Zero-point energy of ¹²⁰Sn²⁸Si from local energies

The ³Σ⁻ state of ¹²⁰Sn²⁸Si, not rotating and with electron spin ignored, is modelled in cm⁻¹ on the whole line by

H = −1.07 d²/dx² + V, V = 28460y² − 200y³ + 1000y⁴, y = 1 − e⁻ˣ < 1.

Here x = 1.2(r − 2.516) for a bond length r in Å, and the reduced mass 22.684 u gives the kinetic coefficient K = 1.07. V was fitted to CCSD(T)/def2-TZVPP energies from 2.29 to 2.90 Å (rms error 0.7 cm⁻¹ about its unrounded minimum) and made to keep a single well outside that range; the rounded numbers define H.

Enclose the lowest eigenvalue E₀, and test the spectroscopic formulas for ¹²⁰Sn²⁸Si against it. All claims are about this model, not about experiment.

Bounds, including any figure marked "at least", are rounded outwards (lower ones down, upper ones up). Slacks and percentages come from the printed numbers.

Expanding, V = 28460(x² − 1.007x³ + 0.629x⁴ + …). Perturbation theory then gives levels Y₀₀ + ωₑ(v + ½) − ωₑxₑ(v + ½)², with ωₑ = 2√(1.07·28460) = 349.0111746, ωₑxₑ = 1.0249831 and Dunham's constant Y₀₀ = 0.0150271.

A Morse curve D(y − η)² has levels (2v + 1)√(KD)(1 − η) − K(v + ½)². With D = 28455 and η = 9×10⁻⁶, V minus that curve is about −2.305×10⁻⁶ + 0.5122y + 5y² − 200y³ + 1000y⁴, which is at least −0.007 (lowest at y = −0.021). So

E₀ ≥ √(1.07·28455)·0.999991 − 1.07/4 − 0.007 ≥ 174.214.

For A = d/dx + W(y), H = K A†A + U with U = V − KW² + K(1 − y)dW/dy, so E₀ ≥ min U. A linear W repeats the Morse comparison. A term wy² in W would cancel the −200y³ at w ≈ −0.573, and keeps U bounded below for |w| < √(1000/1.07) = 30.6. Take

W = −0.50351 + 163.11y − 0.57y²,
U ≈ 174.2564 + 0.005384y − 6.608y² − 1.038y³ + 999.7y⁴.

U has minima 174.2454 at y = −0.057 and 174.2456 at y = 0.058, so E₀ ≥ 174.245. That removes 62% of the Morse bound's slack. It is still 0.019 under the best upper bound below, 174.2642983. In an uncertified grid solution the discarded K⟨A†A⟩ accounts for under 10⁻⁵ cm⁻¹, and the rest is the mean of U above the bound.

From above, take φ = exp(−162.6x − 163.1e⁻ˣ). Integrating by parts, 326.2⟨yⁿ⁺¹⟩ = (1 − n)⟨yⁿ⟩ + n⟨yⁿ⁻¹⟩, so ⟨y⟩ = 0.003066, ⟨y²⟩ = 0.00306560392, ⟨y³⟩ = 9.3979×10⁻⁶ and ⟨y⁴⟩ = 2.81362×10⁻⁵. The kinetic energy is 1.07·162.6/2, and

E₀ ≤ ⟨H⟩ ≈ 86.9910000 + 87.2470877 − 0.0018796 + 0.0281362, at most 174.264345.

The local energy Hφ/φ ≈ 174.25 − 3.723y² − 200y³ + 1000y⁴ has variance σ² = 0.027227. Also V ≥ 28400y², which puts E₁ above 520.5. Temple's inequality, E₀ ≥ ⟨H⟩ − σ²/(E₁ − ⟨H⟩), then lowers ⟨H⟩ by 0.027227/(520.5 − 174.264345) ≈ 0.0000786, to E₀ ≥ 174.264265.

Now multiply φ by a polynomial F(y). Any positive ψ gives Barta's bound E₀ ≥ min Hψ/ψ, which is the factorization with W = −ψ′/ψ; a linear program chooses F for it. Temple's bound uses the F of lowest energy (Ritz's). Each slack is the distance below 174.2642983, relative to the anharmonic shift |E₀ − ωₑ/2| = 0.241.

degree ≤ | Barta | slack | Temple | slack | Ritz (upper) | time
0 | 173.99 | 114% | 174.264265 | 0.014% | 174.264345 | 200 ms
2 | 174.212 | 22% | 174.264278 | 0.0084% | 174.2643064 | 400 ms
4 | 174.247 | 7.2% | 174.2642981 | 8.3×10⁻⁵% | 174.2642983 | 500 ms
6 | 174.26417 | 0.053% | 174.2642982 | 4.1×10⁻⁵% | 174.2642983 | 700 ms
8 | 174.2642934 | 0.0020% | 174.2642982 | 4.1×10⁻⁵% | 174.2642983 | 1.4 s

Barta's certificate for degree ≤ 4 is F = 1 + 0.00355y − 0.003y² + 0.193y³ + 0.06y⁴. Its local energy dips to 174.2478 at y = −0.056 and 174.2478 at y = 0.054, while φ has an rms width of 0.055 in y. Sturm's theorem shows that neither F nor (H − 174.247)(Fφ)/φ has a root with y ≤ 1.

Barta's bound passes Temple's for φ alone at degree 8. For ¹²⁰Sn²⁸Si the best enclosure is 174.2642982 ≤ E₀ ≤ 174.2642983 cm⁻¹. Hence ωₑ/2 = 174.506 is too high by at least 0.24, ωₑ/2 − ωₑxₑ/4 = 174.2493 is too low by at least 0.014 and ωₑ/2 − ωₑxₑ/4 + Y₀₀ = 174.2643686 is too high by at least 7.0×10⁻⁵.

Gaps and ratios use the printed bounds unless stated. Intermediate decimals and uncertified values are each rounded from full precision. The final lower bound is the table's at degree 6, and the worked certificates are lower rungs.